A wire network of nine cells at flux 3/10 per square

1 2 3 4 ·
5 5 5 5 6
7 7 8 9 ·

Equal digits mark the unit squares of one cell, and thin wires follow the cells' outlines. With f = 3/10 flux quanta per square, bound the lowest eigenvalue λ of (−i d/ds − a)², where a is the vector potential along a wire and junctions are Kirchhoff. In a superconductor, λ sets the Little–Parks shift of Tc.

Bounds are rounded outwards (lower ones down, upper ones up). Percentages come from the printed bounds.

From the picture's lower left corner, the junctions are at A(1, 3), B(2, 3), C(3, 3), D(0, 2), E(1, 2), F(2, 2), G(3, 2), H(4, 2), I(0, 1), J(2, 1), K(3, 1), L(4, 1), M(2, 0), N(3, 0). A ring of length P whose flux is δ from an integer costs at least (2πδ/P)². Share out each wire's kinetic energy among rings:

cells enclosed | wires | P | flux | level | share | share×level ≥
1 | AD AE DE | 4 | 3/10 | 9π²/400 | 1/6 | 0.0370
4 | CG CH GH | 4 | 3/10 | 9π²/400 | 1/6 | 0.0370
6 | HL HL′ | 4 | 3/10 | 9π²/400 | 1/6 | 0.0370
7 | IJ IM JM | 6 | 3/5 | 4π²/225 | 1/3 | 0.0584
8 | JK JM KN MN | 4 | 3/10 | 9π²/400 | 1/6 | 0.0370
9 | KL KN LN | 4 | 3/10 | 9π²/400 | 1/6 | 0.0370
1, 2 | AB AD BF DE EF | 6 | 3/5 | 4π²/225 | 1/6 | 0.0292
2, 3 | AB AE BC CG EF FG | 6 | 3/5 | 4π²/225 | 1/6 | 0.0292
3, 4 | BC BF CH FG GH | 6 | 3/5 | 4π²/225 | 1/6 | 0.0292
5, 6 | DE DI EF FG GH HL′ IJ JK KL | 12 | 3/2 | π²/144 | 1/3 | 0.0228
5, 8 | DE DI EF FG GH HL IJ JM KL KN MN | 12 | 3/2 | π²/144 | 1/6 | 0.0114
5, 9 | DE DI EF FG GH HL IJ JK KN LN | 12 | 3/2 | π²/144 | 1/6 | 0.0114
1, 2, 3, 4, 5, 7, 8, 9 | AB AD BC CH DI HL IM LN MN | 14 | 18/5 | 4π²/1225 | 1/3 | 0.0107

No wire's shares may exceed 1 in all, and each wire collects share×level from every ring through it. The phase θ is for later.

wire | cells beside it | ℓ | θ = 2πf∫x dy | share used | cost per probability
AB | 2 | 1 | 0 | 2/3 | 0.0292 + 0.0292 + 0.0107 = 0.0691
AD | 1 | 2 | 0 | 2/3 | 0.0370 + 0.0292 + 0.0107 = 0.0769
AE | 1, 2 | 1 | −3π/5 | 1/3 | 0.0370 + 0.0292 = 0.0662
BC | 3 | 1 | 0 | 2/3 | 0.0292 + 0.0292 + 0.0107 = 0.0691
BF | 2, 3 | 1 | −6π/5 | 1/3 | 0.0292 + 0.0292 = 0.0584
CG | 3, 4 | 1 | −9π/5 | 1/3 | 0.0370 + 0.0292 = 0.0662
CH | 4 | 2 | −12π/5 | 2/3 | 0.0370 + 0.0292 + 0.0107 = 0.0769
DE | 1, 5 | 1 | 0 | 1 | 0.0370 + 0.0292 + 0.0228 + 0.0114 + 0.0114 = 0.1118
DI | 5 | 1 | 0 | 1 | 0.0228 + 0.0114 + 0.0114 + 0.0107 = 0.0563
EF | 2, 5 | 1 | 0 | 1 | 0.0292 + 0.0292 + 0.0228 + 0.0114 + 0.0114 = 0.1040
FG | 3, 5 | 1 | 0 | 1 | 0.0292 + 0.0292 + 0.0228 + 0.0114 + 0.0114 = 0.1040
GH | 4, 5 | 1 | 0 | 1 | 0.0370 + 0.0292 + 0.0228 + 0.0114 + 0.0114 = 0.1118
HL | 5, 6 | 1 | −12π/5 | 5/6 | 0.0370 + 0.0114 + 0.0114 + 0.0107 = 0.0705
HL′ | 6 | 3 | −3π | 1/2 | 0.0370 + 0.0228 = 0.0598
IJ | 5, 7 | 2 | 0 | 1 | 0.0584 + 0.0228 + 0.0114 + 0.0114 = 0.1040
IM | 7 | 3 | 0 | 2/3 | 0.0584 + 0.0107 = 0.0691
JK | 5, 8 | 1 | 0 | 2/3 | 0.0370 + 0.0228 + 0.0114 = 0.0712
JM | 7, 8 | 1 | −6π/5 | 2/3 | 0.0584 + 0.0370 + 0.0114 = 0.1068
KL | 5, 9 | 1 | 0 | 2/3 | 0.0370 + 0.0228 + 0.0114 = 0.0712
KN | 8, 9 | 1 | −9π/5 | 2/3 | 0.0370 + 0.0370 + 0.0114 + 0.0114 = 0.0968
LN | 9 | 2 | −12π/5 | 2/3 | 0.0370 + 0.0114 + 0.0107 = 0.0591
MN | 8 | 1 | 0 | 2/3 | 0.0370 + 0.0114 + 0.0107 = 0.0591

The cheapest wire bounds the whole, so λ ≥ 0.0563, set by DI. From above, London's trial state has constant modulus. If its phase winds (0, 0, 0, 0, 2, 0, 1, 0, 0) times around the cells, its loop currents 2πj obey Kirchhoff's equations, with lengths as resistances and winding − flux as the source:

4j₁ − j₂ − j₅ = −3/10
−j₁ + 4j₂ − j₃ − j₅ = −3/10
−j₂ + 4j₃ − j₄ − j₅ = −3/10
−j₃ + 4j₄ − j₅ = −3/10
−j₁ − j₂ − j₃ − j₄ + 10j₅ − j₆ − 2j₇ − j₈ − j₉ = 2 − 6/5
−j₅ + 4j₆ = −3/10
−2j₅ + 6j₇ − j₈ = 1 − 3/5
−j₅ − j₇ + 4j₈ − j₉ = −3/10
−j₅ − j₈ + 4j₉ = −3/10

Thus j ≈ (−0.10035, −0.12544, −0.12544, −0.10035, 0.02404, −0.06899, 0.06211, −0.07543, −0.08785), and Σj×(right side) ≈ 0.2492. Times 4π², over the total length 30, this gives λ ≤ 0.3280. The windings (0, 0, 1, 0, 1, 0, 1, 0, 0) give the next-lowest value, 0.3727.

Solving on each wire gives an exact count. The levels below k² number Σ⌊kℓ/π⌋ plus the negative pivots of the Hermitian matrix with diagonal Σ cot kℓ and off-diagonals −Σexp(iθ)/sin kℓ.

Here every kℓ is below π, so only the pivots count.

k | pivots, A to N | count
0.4981 | 4.33, 4.50, 3.35, 3.90, 3.19, 3.20, 3.13, 2.89, 1.00, 2.91, 4.01, 1.92, 1.74, 0.0039 | 0
0.4982 | 4.32, 4.50, 3.35, 3.90, 3.19, 3.20, 3.13, 2.88, 1.00, 2.91, 4.01, 1.92, 1.74, −0.0015 | 1

The count gives 0.248103 ≤ λ ≤ 0.248204. The rings reach 23% of that upper bound, and London's exceeds it by 32%.

The three methods at this and other fields:

flux f | rings' bound, best shares | λ | London's bound | windings
1/16 | 0.0262 | 0.0570 to 0.0571 | 0.0626 | (0, 0, 0, 0, 0, 0, 0, 0, 0)
1/8 | 0.0385 | 0.0720 to 0.0721 | 0.0729 | (0, 0, 0, 0, 1, 0, 0, 0, 0)
3/16 | 0.0605 | 0.164 to 0.165 | 0.191 | (0, 0, 0, 0, 1, 0, 1, 0, 0)
1/4 | 0.0628 | 0.230 to 0.231 | 0.292 | (0, 0, 0, 0, 2, 0, 0, 0, 0)
3/10 | 0.0605 | 0.248103 to 0.248204 | 0.328 | (0, 0, 0, 0, 2, 0, 1, 0, 0)
3/8 | 0.0691 | 0.227 to 0.228 | 0.406 | (0, 0, 1, 0, 2, 0, 1, 0, 0)
1/2 | 0.0685 | 0.200 to 0.201 | 0.460 | (0, 1, 0, 1, 2, 0, 1, 1, 0)